Weighted clusters for the spin-1 Heisenberg model on a modulated body-centred cubic lattice, J = (−1, 1, 0.2)

Spins 1 sit on an infinite body-centred cubic lattice with a periodic pattern of couplings. Its 3D cell has four sites (A1 to A4), and A3(−1,−1,0) is A3 shifted by (−1,−1,0) cells. Each cell's 16 bonds form three symmetry classes:
class 1, J₁ = −1: A1–A3, A1–A3(−1,−1,0), A2–A4, A2–A4(−1,1,0) (making chains)
class 2, J₂ = 1: A1–A3(−1,0,0), A1–A3(0,−1,0), A2–A4(−1,0,0), A2–A4(0,1,0) (making chains)
class 3, J₃ = 0.2: A1–A2, A1–A2(−1,0,0), A1–A2(0,−1,0), A1–A2(−1,−1,0), A3–A4(0,0,1), A3–A4(−1,0,1), A3–A4(0,1,1), A3–A4(−1,1,1) (making sheets)
H = Σ J Sᵢ·Sⱼ counts each bond once, with ħ = 1. Bound the ground-state energy per site, e.

Bounds are rounded outwards (lower ones down, upper ones up). Gaps and percentages come from the printed numbers.

Let c₁, c₂, c₃ be the means of ⟨S·S⟩ over each class. Then e = −c₁ + c₂ + 0.4 c₃. Adding angular momenta shows −c₁ ≥ −1 on a bond, 2c₂ ≥ −3 on a two-arm star (A1, A3(−1,0,0), A3(0,−1,0)) and 2c₂ + c₃ ≥ −4 on a three-arm star (A1, A2, A3(−1,0,0), A3(0,−1,0)). Multiplying by 1, 0.1 and 0.4 and summing gives e ≥ −2.9000.

Any state bounds e from above. These repeat a unit along the given cell vectors, perhaps with commuting or disjoint gates on top, so that interval arithmetic can evaluate them on the infinite lattice.
optimized unit | repeated by | e ≤
eight unentangled spins | (1,1,0) (1,0,−1) (1,−1,0) | −2 + 10⁻⁶
eight spins with 32 commuting gates exp(−iθSᶻSᶻ), one a bond, in local axes | (1,1,0) (1,0,−1) (1,−1,0) | −2.1428
two 8-site clusters | (2,0,0) (1,0,−1) (0,2,0) | −2.1170
two 8-site clusters joined by four 3-site gates | (2,0,0) (1,1,1) (0,2,0) | −2.1565

For Anderson's cluster bound, spread one cell's total couplings, −4 for c₁, 4 for c₂ and 1.6 for c₃, over the matching terms in a cluster, to make an operator W. Averaged over its symmetry copies, ⟨W⟩ = 4e in the ground state, so e ≥ λ/4 for its lowest eigenvalue λ. The weights can be tuned, and other terms added with weights that cancel over equivalent places, since neither changes that average. These are five of 38 clusters tried with tuned weights, each the best trade-off of bound and simplicity in its size range, except IV, picked as a weaker contrast:
I, a class-1 bond with three of its 14 neighbours: A1, A3, A2, A1(1,0,0), A1(0,1,0)
II, A1 with four of its eight neighbours and one further site: A1, A2(−1,0,0), A2(0,−1,0), A4(−1,0,0), A2, A2(−1,−1,0)
III, a class-1 bond with six of its 14 neighbours: A1, A3, A2, A4(−1,0,1), A1(1,0,0), A1(0,1,0), A3(−1,0,0), A3(0,−1,0)
IV, a square with four of its 22 neighbours: A1, A2, A4(−1,0,0), A2(−1,−1,0), A2(−1,0,0), A2(0,−1,0), A4(0,1,0), A4(−2,−1,0)
V, a class-1 bond with six of its 14 neighbours and two further sites: A1, A3, A2, A4(−1,0,1), A2(0,0,1), A4(−1,0,0), A1(1,0,0), A1(0,1,0), A3(−1,0,0), A3(0,−1,0)

The table has certified lower bounds on e, with the number of free weights in brackets. The gap is from a row's best bound to the best trial state's energy, relative to that energy's magnitude, 2.1565.
cluster | sites | bonds by class | equal weights | tuned weights | added pair terms | added four-site terms | gap | seconds
I | 5 | 1+2+3 | −2.6033 | −2.5746 (1) | −2.5505 (2) | none free | 18% | 0.2
II | 6 | 2+2+4 | −2.4978 | −2.4885 (1) | −2.4877 (2) | none free | 15% | 0.4
III | 8 | 3+4+6 | −2.5450 | −2.3564 (2) | −2.3504 (4) | none free | 9.0% | 0.7
IV | 8 | 2+4+4 | −2.4957 | −2.3894 (2) | −2.3768 (6) | none free | 10% | 0.6
V | 10 | 3+6+6 | −2.6033 | −2.3546 (3) | −2.3494 (12) | not run | 8.9% | 11
On V, tuned weights close 56% of the gap from −2.6033 and added pair terms 1.2%.

Number the sites of III from 1 to 8. Each row's terms share its weight evenly.
for | terms | equal weight | mean in a ground state of that W | tuned weight
c₁ | 1–2 | −4/3 | 0.914 | −2.9
c₁ | 5–8, 6–7 | −8/3 | 0.940 | −1.1
c₂ | 1–7, 1–8, 2–5, 2–6 | 4 | −1.383 | 4
c₃ | 1–3, 2–4 | 8/15 | 0.942 | 0.9
c₃ | 3–5, 3–6, 4–7, 4–8 | 16/15 | −1.334 | 0.7
Equal weights let c₃ be −1.334 on 3–5 but 0.942 on the equivalent 1–3. Tuning gives these two terms the weights 0.18 and 0.45, and both means become −0.215 in a mixture of the tuned W's lowest states. For total Sᶻ = 0, 1, 2, 3, 4, W's lowest levels are −9.4286, −9.4286, −9.4286, −9.4144, −9.3910, and no other sector goes below the least of them. With these rounded weights, interval Cholesky factorization proves W ≥ −9.4287, so e ≥ −2.3572. The table's −2.3564 comes from a separate certificate, with the weights tuned to seven decimals.

That optimum still tells apart operators that the lattice makes equivalent. Added terms equalize the set below, the best of up to four tried, using one of the two further free weights.
added terms | mean beforehand | weight
(S·S)² on 1–3, 2–4 | 1.244 | 0.2
(S·S)² on 3–5, 3–6, 4–7, 4–8 | 1.111 | −0.2
The five earlier weights are now −2.9, −1.1, 4, 1, 0.6. With this rounding, W ≥ −9.4046, so e ≥ −2.3512, a gain of 0.006. The table's −2.3504 comes from a separate certificate, with all four free weights tuned to seven decimals.

The best lower bound is the table's entry for V with added pair terms, whose certificate isn't printed. So −2.3494 ≤ e ≤ −2.1565, which is 0.1565 to 0.3494 below the unentangled state's −2.
uncertified mean | optimum of cluster V | best trial state | difference × coefficient in e
c₁ | 0.9205 | 0.9187 | 0.0018
c₂ | −1.3567 | −1.2379 | 0.1188
c₃ | −0.1800 | 0.0000 | 0.0720
The last column adds up to 0.1926, which differs from cluster V's gap of 0.1929 owing to rounding.

Retuning cluster III, without added terms, at other values of J₃ gives these bounds, beside its uncertified means:
J₃ | e ≥ | c₁ | c₂ | c₃
−0.4 | −2.4297 | 0.86 | −1.36 | 0.26
−0.2 | −2.3476 | 0.93 | −1.36 | 0.15
0 | −2.3058 | 0.96 | −1.35 | 0.0003
0.4 | −2.4964 | 0.83 | −1.29 | −0.47
0.6 | −2.7230 | 0.69 | −1.23 | −0.67
1 | −3.4007 | 0.27 | −1.15 | −0.99
Used as a trial state at another J₃, the original ground state has energy e + (2c₃)(J₃ − 0.2), which can't be below that row's bound. Since e ≤ −2.1565, J₃ = 0.6 gives c₃ ≥ (−2.7230 + 2.1565)/0.8 ≥ −0.709 and J₃ = −0.4 gives c₃ ≤ (−2.4297 + 2.1565)/(−1.2) ≤ 0.228.